Quantum free energy of scalar vibrations on the hyperhoneycomb lattice with two types of bond at T = 1/4

The infinite hyperhoneycomb lattice has sites A, B, C and D in each cell (r₁,r₂,r₃). With a bare letter meaning cell 0, the bonds of type 1 are the translates of A–B, A–B(0,−1,0), C–D and C–D(−1,0,0); those of type 2 are the translates of A–D(0,0,−1) and B–C. Each site has one displacement u, with mass 4 on A and 1 on B, C, D. Bonds have energy ½κ(u − u′)², with κ = 2 on type 1 and 1 on type 2. With ħ and Boltzmann's constant 1, bound W, the excess of the quantum over the classical free energy per mode.

Bounds are rounded outwards (lower ones down, upper ones up), and the gaps between them come from the printed numbers.

W is the mean of g = T ln(sinh y/y), y = 2√x, over the eigenvalues x = ω² of D, the matrix of force constants with each row divided by the mass of its site. As a sum of T ln(1 + x/ν²) over Matsubara frequencies ν, g(x) has derivatives of alternating sign. The absolute entries of D map the site weights (1, 2, 5, 5) to (9/2, 19, 47, 46), at most 19/2 times as much, so x ≤ 19/2.

Site A has two springs of 2 to mass 1 and one spring of 1 to mass 1, so Dᵢᵢ = 5/4 and (D²)ᵢᵢ = (5/4)² + 2×1 + 1/4 = 61/16.
Site B has two springs of 2 to mass 4 and one spring of 1 to mass 1, so Dᵢᵢ = 5 and (D²)ᵢᵢ = 5² + 2×1 + 1 = 28.
Site C has two springs of 2 to mass 1 and one spring of 1 to mass 1, so Dᵢᵢ = 5 and (D²)ᵢᵢ = 5² + 2×4 + 1 = 34.
Site D has two springs of 2 to mass 1 and one spring of 1 to mass 4, so Dᵢᵢ = 5 and (D²)ᵢᵢ = 5² + 2×4 + 1/4 = 133/4.

For k = 0, 1, …, the moments mₖ = ⟨xᵏ⟩ begin 1, 65/16, 1585/64, 44105/256, 1312993/1024, 40900025/4096. The means of (19/2 − x)xᵏ begin 87/16, 885/64, 16125/256, 362997/1024, 8993709/4096.

A Gauss, Radau or Lobatto rule replaces the spectrum by a few weighted nodes with the same moments up to order K, fixing none, one or both ends of x's range as nodes. The others are the roots of a polynomial that is orthogonal under the weight which vanishes at those ends. The rule integrates a Hermite interpolant of g, whose remainder has one sign, so rules with a node at 0 give lower bounds and the others upper bounds.
K = 1: Lobatto gives (87/152) g(0) + (65/152) g(19/2), so W ≥ 0.390.
   Gauss gives g(65/16), so W ≤ 0.486.
K = 2: Radau gives (423/1268) g(0) + (845/1268) g(317/52), so W ≥ 0.441.
   Radau gives (841/1076) g(295/116) + (235/1076) g(19/2) ≈ 0.2608 + 0.1994, so W ≤ 0.461.
K = 3: Lobatto gives 0.2528 g(0) + 0.613915 g(1075/236) + (985/7391) g(19/2) ≈ 0 + 0.32598 + 0.12169, so W ≥ 0.4476.
   Gauss, from the roots of 188x² − 1631x + 1970, gives 0.54767 g(1.4503) + 0.452334 g(7.22524) ≈ 0.11340 + 0.33935, so W ≤ 0.4528.
K = 4: Radau, from the roots of 11820x² − 128651x + 283006, gives 0.1876 g(0) + 0.4815 g(3.060) + 0.3309 g(7.824) ≈ 0 + 0.1868 + 0.2630, so W ≥ 0.4498.
   Radau, from the roots of 8100x² − 56569x + 50030, gives 0.4456 g(1.039) + 0.46893 g(5.9449) + 0.08545 g(19/2) ≈ 0.06863 + 0.30467 + 0.07803, so W ≤ 0.4514.
K = 5: Lobatto, from the roots of 1701020x² − 14625735x + 23015166, gives 0.1374 g(0) + 0.39731 g(2.0738) + 0.397107 g(6.52444) + 0.06817 g(19/2) ≈ 0 + 0.11184 + 0.27643 + 0.06225, so W ≥ 0.45052.
   Gauss, from the roots of 353940x³ − 5013945x² + 18551863x − 12172070, gives 0.385432 g(0.832352) + 0.4077667 g(4.897628) + 0.2068009 g(8.436107) ≈ 0.0485422 + 0.2288901 + 0.1735283, so W ≤ 0.45097.

Gaps are relative to the last row's midpoint, W ≈ 0.451, and K = 9 is skipped.
K | W ≥ | W ≤ | gap/W
6 | 0.45076 | 0.45089 | 0.029%
7 | 0.450801 | 0.450841 | 0.0089%
8 | 0.450819 | 0.450832 | 0.0029%
10 | 0.4508254 | 0.4508268 | 0.00031%
11 | 0.45082587 | 0.45082632 | 0.00010%
These rules and 16 exact moments took 0.1 s. The Wigner–Kirkwood series begins 65/96 − 317/576 + 8821/9072 − 1312993/604800 ≈ −1.072, with growing terms from the second on. Over a range of T, K = 8 gives:
T | W ≥ | W ≤
1 | 0.161506 | 0.161507
1/2 | 0.289591 | 0.289592
1/4 | 0.450819 | 0.450832
1/8 | 0.60242 | 0.60285
1/16 | 0.7185 | 0.7205

Doubling the mass of every A changes the moments to 1, 125/32, 6121/256, 340085/2048, 20238353/16384, …, and K = 11 then gives 0.43248433 ≤ W′ ≤ 0.43248483. The reduced isotopic partition-function ratio r per A has ln r = 4(W − W′)/T, so 0.293456 ≤ ln r ≤ 0.293472, where Bigeleisen and Mayer's first-order formula gives 0.417.